The order of the low levels of two electrons on three charges 3/2 (line with spacings R and 3R/2, R = 1 bohr)

Two electrons move in the continuum around fixed point charges: X(1), X(2) and X(3) lie on a line in that order, with spacings R and 3R/2, where R = 1. In atomic units Ĥ = h₁ + h₂ + 1/r₁₂, with h = −∇²/2 − (3/2)/r_X(1) − (3/2)/r_X(2) − (3/2)/r_X(3). Energies omit the Coulomb energy among the centres, (9/4)/1 + (9/4)/1.5 + (9/4)/2.5 = 4.65. The point group is C∞v, of whose rotations about the z axis only multiples of 45° are used to sort the states. Levels are numbered 1¹Σ⁺, 2¹Σ⁺, … in each sector. How much of their order can be proved?

Bounds are rounded outwards (lower ones down, upper ones up). Gaps come from the printed numbers.

The states of h below −0.48 are counted by the eigenvalues above 1 of its Birman–Schwinger kernel. Expanding that in 1518 Sturmians, with a bound on the rest, shows that eigenvalue number 31 is at most 0.966, so there are only 30: 10×σ + 6×π + 3×δ + φ. Gaussian orbitals |i⟩ approximate those, and 5×σ + 3×π + δ more allow for correlation. Bounds on their residuals prove h ≥ Σ eᵢ|i⟩⟨i| − 0.48(1 − P), where P projects on all 43. These are the main ones used below, with their radius about the centre of charge, their mean inverse distance from each kind of centre (which shows where they sit) and their e:

orbital | √⟨r²⟩ | ⟨1/r_X(1)⟩ | ⟨1/r_X(2)⟩ | ⟨1/r_X(3)⟩ | e
1σ | 1.02 | 1.26 | 1.61 | 0.64 | −3.647
2σ | 1.50 | 0.85 | 0.77 | 1.32 | −2.666
3σ | 1.81 | 0.93 | 1.01 | 0.79 | −1.815
1π | 1.82 | 0.61 | 0.71 | 0.52 | −1.707
4σ | 2.5 | 0.55 | 0.53 | 0.48 | −1.321
5σ | 3.3 | 0.39 | 0.39 | 0.47 | −1.080

Without repulsion a configuration has its bare energy, the sum of its e. A state with an electron outside P is only known to lie above −3.647 − 0.48 = −4.127, a ceiling on every bound from these orbitals. Bazley's projection restores part of the repulsion: by Cauchy–Schwarz, 1/r₁₂ is at least the operator that is (Q r₁₂ Q)⁻¹ on a set Q of configurations and 0 elsewhere, so that replacement lowers every level. Here Q holds all 1849 products, and the true Ĥ in the same space gives upper bounds (32 s). Each gap is relative to the level's distance below the one-electron ion at −3.645.

level | leading configuration (uncertified) | its bare energy | lower | upper | gap
1¹Σ⁺ | (1σ)² 93% | −3.647 − 3.647 = −7.294 | −6.359 | −6.313 | 1.7%
1³Σ⁺ | 1σ 2σ 98% | −3.647 − 2.666 = −6.313 | −5.770 | −5.761 | 0.43%
2¹Σ⁺ | 1σ 2σ 90% | −3.647 − 2.666 = −6.313 | −5.548 | −5.510 | 2.0%
2³Σ⁺ | 1σ 3σ 96% | −3.647 − 1.815 = −5.462 | −4.885 | −4.871 | 1.1%
1³Π | 1σ 1π 96% | −3.647 − 1.707 = −5.354 | −4.815 | −4.805 | 0.86%
3¹Σ⁺ | 1σ 3σ 55% | −3.647 − 1.815 = −5.462 | −4.774 | −4.733 | 3.8%
1¹Π | 1σ 1π 90% | −3.647 − 1.707 = −5.354 | −4.742 | −4.722 | 1.9%
4¹Σ⁺ | 1σ 4σ 44% | −3.647 − 1.321 = −4.968 | −4.589 | −4.566 | 2.5%
3³Σ⁺ | 1σ 4σ 94% | −3.647 − 1.321 = −4.968 | −4.537 | −4.527 | 1.1%
5¹Σ⁺ | 1σ 4σ 43% | −3.647 − 1.321 = −4.968 | −4.464 | −4.427 | 4.7%
4³Σ⁺ | 1σ 5σ 93% | −3.647 − 1.080 = −4.727 | −4.395 | −4.386 | 1.2%

The same calculation puts every other level at −4.374 or above, so exactly 5·1 + 1·2 + 4·3 + 1·6 = 25 states lie lower, counting each level's spin and spatial degeneracy. The proved order is 1¹Σ⁺ < 1³Σ⁺ < 2¹Σ⁺ < 2³Σ⁺ < 1³Π < {3¹Σ⁺, 1¹Π} < 4¹Σ⁺ < 3³Σ⁺ < 5¹Σ⁺ < 4³Σ⁺, with overlapping enclosures in braces. Repulsion puts 1³Π below 3¹Σ⁺, although 1σ 1π starts 0.108 above 1σ 3σ.

Separate Temple–Lehmann bounds with correlated Gaussians narrow 1¹Σ⁺ to [−6.3178494, −6.3178091], 1³Σ⁺ to [−5.7621275, −5.7620871] and 1³Π to [−4.806872, −4.806547].

Where one configuration makes up at least half of both a triplet and a singlet of the same symmetry, the best of these enclosures test Hund's rule. The means are those of the pure configuration in each spin:

configuration | levels | ⟨r₁₂⟩ | ⟨1/r₁₂⟩ | singlet − triplet | lower level
1σ 2σ | 1³Σ⁺, 2¹Σ⁺ | 2.01, 1.53 | 0.572, 0.882 | [0.2140871, 0.2521275] | triplet
1σ 3σ | 2³Σ⁺, 3¹Σ⁺ | 1.92, 1.75 | 0.617, 0.901 | [0.097, 0.152] | triplet
1σ 1π | 1³Π, 1¹Π | 2.02, 1.80 | 0.581, 0.722 | [0.064547, 0.084872] | triplet